Choosing moments to bound the energy of the cation of furfural in the Pariser–Parr–Pople model

The neutral parent is C₅H₄O₂, with the SMILES O=Cc1ccco1. Its seven heavy atoms, numbered in that order, have one π orbital each, and the seven bonds are 1–2–…–7 and 3–7. The Hamiltonian is H = −t Σ hᵢⱼ + Σ εᵢnᵢ + U Σ nᵢ↑nᵢ↓ + Σ Vᵢⱼ(nᵢ − zᵢ)(nⱼ − zⱼ), where hᵢⱼ = Σσ (c†ᵢσ cⱼσ + h.c.) hops along a bond. Here t = 2.4 eV and U = 11.26 eV. The site energy εᵢ is −4 eV on oxygen 1, −12 eV on oxygen 7, and 0 elsewhere. The core charge zᵢ is 2 on atom 7, and 1 elsewhere. The geometry is idealized as flat, with bonds of 1.4 Å, regular rings, radial bonds from the rings and 120° angles in the chains; 1–2–3–7 is trans. The last sum has each pair of atoms once. At r Å apart, Vᵢⱼ is Ohno's form U/√(1 + (Ur/14.4)²) rounded to 0.01 eV, which at the shortest distances gives 7.59 eV at 1.40 Å, 5.54 eV at 2.265 Å and 5.25 eV at 2.425 Å.

E₀ is the lowest energy of this finite lattice model with seven π electrons. Which of 11 families of constraints raise a lower bound on it most cheaply?

Bounds are rounded outwards (lower ones down, upper ones up), and in the table of candidates, shares between 1.5% and 2% are rounded down. Unless stated otherwise, gaps and percentages come from the printed numbers.

The Hückel levels are −12.947, −5.373, −3.600, −1.952, 0.643, 2.971 and 4.258 eV, so seven free electrons leave an open shell, with one in the orbital at −1.952 eV, at a total of −45.79 eV. With the interaction, the best determinant found gives E₀ ≤ −31.695 eV, and a Lanczos vector of spin 1/2 over 1225 determinants gives E₀ ≤ −32.363 eV. Their difference, 0.668 eV, serves as the correlation energy.

A ground state chosen with total Sᶻ = ½ makes the matrix ⟨A†B⟩ positive semidefinite for A, B in any list of operators, and has ⟨A†(Σnᵢ − 7)⟩ = ⟨A†(Sᶻ − ½)⟩ = 0, so the least ⟨H⟩ under these conditions is a lower bound. The first list has 1, cᵢσ, nᵢ, nᵢ↑nᵢ↓, cᵢ↑cᵢ↓, the spins Sᵢ and their adjoints. There are 294 unknown moments, and the bound is −37.033 eV. No state has the optimal moments found. They make atom 4 empty, single and double with probabilities p₀ = 0.022, p₁ = 0.978 and p₂ = 0.000, for which Cauchy–Schwarz limits √(⟨h₃₄⟩² + ⟨h₄₅⟩²) to √(8p₁)(√p₀ + √p₂) = 0.41, yet they have √(0.971² + 1.496²) = 1.78.

At atom 3 the equations of motion are
  [c₃↑, H] = −2.4c₂↑ − 2.4c₄↑ − 2.4c₇↑ + 11.26n₃↓c₃↑ + φc₃↑,
  [n₃↓c₃↑, H] = 11.26n₃↓c₃↑ + φn₃↓c₃↑ − 2.4(n₃↓c₂↑ − S⁻₃c₂↓ + c†₂↓c₃↑c₃↓) − 2.4(n₃↓c₄↑ − S⁻₃c₄↓ + c†₄↓c₃↑c₃↓) − 2.4(n₃↓c₇↑ − S⁻₃c₇↓ + c†₇↓c₃↑c₃↓),
where φ = 7.59(n₂ − 1) + 7.59(n₄ − 1) + 7.59(n₇ − 2) + 5.54(n₅ − 1) + … is the potential of the other atoms.
They suggest some of these 11 candidates, each taken together with adjoints, spin-rotated images and i ↔ j:
- Hubbard operators: nᵢ↓cᵢ↑ on the 7 atoms
- bond hops: c†ᵢσ cⱼσ′ on the 7 bonds
- bond pairs: cᵢσ cⱼσ′ on the 7 bonds
- spin-dressed electrons: Sᶻᵢcⱼ↑ + S⁻ᵢcⱼ↓ on the 7 bonds
- charge-dressed electrons: nᵢcⱼ↑ on the 7 bonds
- pair-dressed holes: c†ⱼ↓cᵢ↑cᵢ↓ on the 7 bonds
- spin twists: Sᵢ×Sⱼ on the 7 bonds
- spin-dressed Hubbard operators: Sᶻᵢ(nⱼ↓ − ½)cⱼ↑ + S⁻ᵢ(nⱼ↑ − ½)cⱼ↓ on the 7 bonds
- distant spin dressings: Sᶻᵢcₖ↑ + S⁻ᵢcₖ↓ on the 8 pairs i, k two bonds apart
- two-site density matrices: ρ ⪰ 0 on the 7 bonds
- three-site density matrices: ρ ⪰ 0 on the 8 connected triples

Each round tries every candidate left. The table gives the share of the remaining gap that it closes, and in brackets the moments that it adds. Of those that close at least 2% and a third of the round's largest share, the best per added moment is kept. A row ends when its family is kept. We stop after six rounds. Figures for sets whose bounds aren't printed use unrounded values.

candidate | round 1 | round 2 | round 3 | round 4 | round 5 | round 6
Hubbard operators | 46% (126) | 35% (84)
bond hops | 78% (528) | 67% (500) | 55% (500) | 32% (452)
bond pairs | 35% (224) | 11% (196) | 1% (196) | 1% (180) | 3% (148) | 1.9% (148)
spin-dressed electrons | 0.1% (358) | 19% (316) | 13% (456) | 32% (696) | 35% (624)
charge-dressed electrons | 33% (334) | 17% (292) | 54% (432)
pair-dressed holes | 27% (304) | 12% (276) | 6% (416) | 27% (640) | 15% (624) | 20% (848)
spin twists | 0% (85) | 1.7% (85) | 0% (85) | <0.1% (85) | 2% (253) | 1% (197)
spin-dressed Hubbard operators | 0.1% (398) | 9% (356) | 15% (456) | 11% (776) | 9% (744) | 14% (880)
distant spin dressings | <0.1% (438) | 4% (438) | 3% (544) | 13% (866) | 21% (793) | 24% (985)
two-site density matrices | 35% (42)
three-site density matrices | 71% (1410) | 56% (1368) | 50% (1320) | 34% (1144) | 35% (1000) | 29% (840)

round | added | moments | largest block | seconds for the kept set | E₀ ≥ | gap/correlation energy
1 | two-site density matrices | 336 | 20 | 0.4 | −35.415 | 457%
2 | Hubbard operators | 420 | 20 | 0.3 | −34.339 | 296%
3 | charge-dressed electrons | 852 | 28 | 0.9 | −33.275 | 137%
4 | bond hops | 1304 | 48 | 2.6 | −32.985 | 93%
5 | spin-dressed electrons | 1928 | 48 | 6.5 | −32.769 | 61%
6 | three-site density matrices | 2768 | 48 | 20 | −32.653 | 43%

The spin-dressed electrons work together with the two-site density matrices: they raise the bound by 0.004 eV in round 1, but by 0.582 eV in round 2. Once the two-site density matrices are in, the gain from bond pairs falls from 1.612 eV to 0.322 eV. Leaving one family out of the final set multiplies its gap by 1.00 (two-site density matrices), 1.44 (Hubbard operators), 1.57 (charge-dressed electrons), 1.49 (bond hops), 1.39 (spin-dressed electrons) and 1.40 (three-site density matrices).

Here are some uncertified moments of the optima found, beside the trial state's. Some spin correlations are left out.

moment | round 1 | round 2 | round 6 | trial state
⟨n₁⟩ | 1.120 | 1.130 | 1.137 | 1.135
⟨n₂⟩ | 0.806 | 0.758 | 0.732 | 0.733
⟨n₃⟩ | 0.920 | 0.922 | 0.936 | 0.909
⟨n₄⟩ | 0.947 | 0.909 | 0.881 | 0.887
⟨n₅⟩ | 1.013 | 0.975 | 0.944 | 0.963
⟨n₁↑n₁↓⟩ | 0.185 | 0.226 | 0.216 | 0.221
⟨n₂↑n₂↓⟩ | 0.054 | 0.091 | 0.082 | 0.084
⟨n₃↑n₃↓⟩ | 0.048 | 0.176 | 0.166 | 0.153
⟨n₄↑n₄↓⟩ | 0.065 | 0.150 | 0.135 | 0.150
⟨n₅↑n₅↓⟩ | 0.096 | 0.184 | 0.171 | 0.189
⟨h₁₂⟩ | 1.465 | 1.484 | 1.454 | 1.503
⟨h₂₃⟩ | 1.151 | 1.008 | 0.960 | 0.921
⟨h₃₄⟩ | 0.948 | 0.983 | 0.957 | 0.915
⟨h₃₇⟩ | 1.004 | 0.923 | 0.875 | 0.851
⟨h₄₅⟩ | 1.329 | 1.426 | 1.363 | 1.454
⟨S₁·S₂⟩ | – | – | −0.322 | −0.336
⟨S₂·S₃⟩ | – | – | −0.144 | −0.127
⟨S₃·S₄⟩ | – | – | −0.119 | −0.092
⟨S₃·S₇⟩ | – | – | −0.100 | −0.087

The mean occupations per one-electron orbital, each rounded on its own, are:

level | round 1 | round 2 | round 6 | trial state
−12.947 | 1.734 | 1.824 | 1.846 | 1.869
−5.373 | 1.819 | 1.819 | 1.804 | 1.823
−3.600 | 1.820 | 1.895 | 1.845 | 1.891
−1.952 | 1.325 | 1.169 | 1.175 | 1.102
0.643 | 0.204 | 0.187 | 0.200 | 0.184
2.971 | 0.082 | 0.088 | 0.088 | 0.085
4.258 | 0.016 | 0.018 | 0.042 | 0.046

With the multipliers checked in interval arithmetic, the families kept give −32.653 ≤ E₀ ≤ −32.363 eV.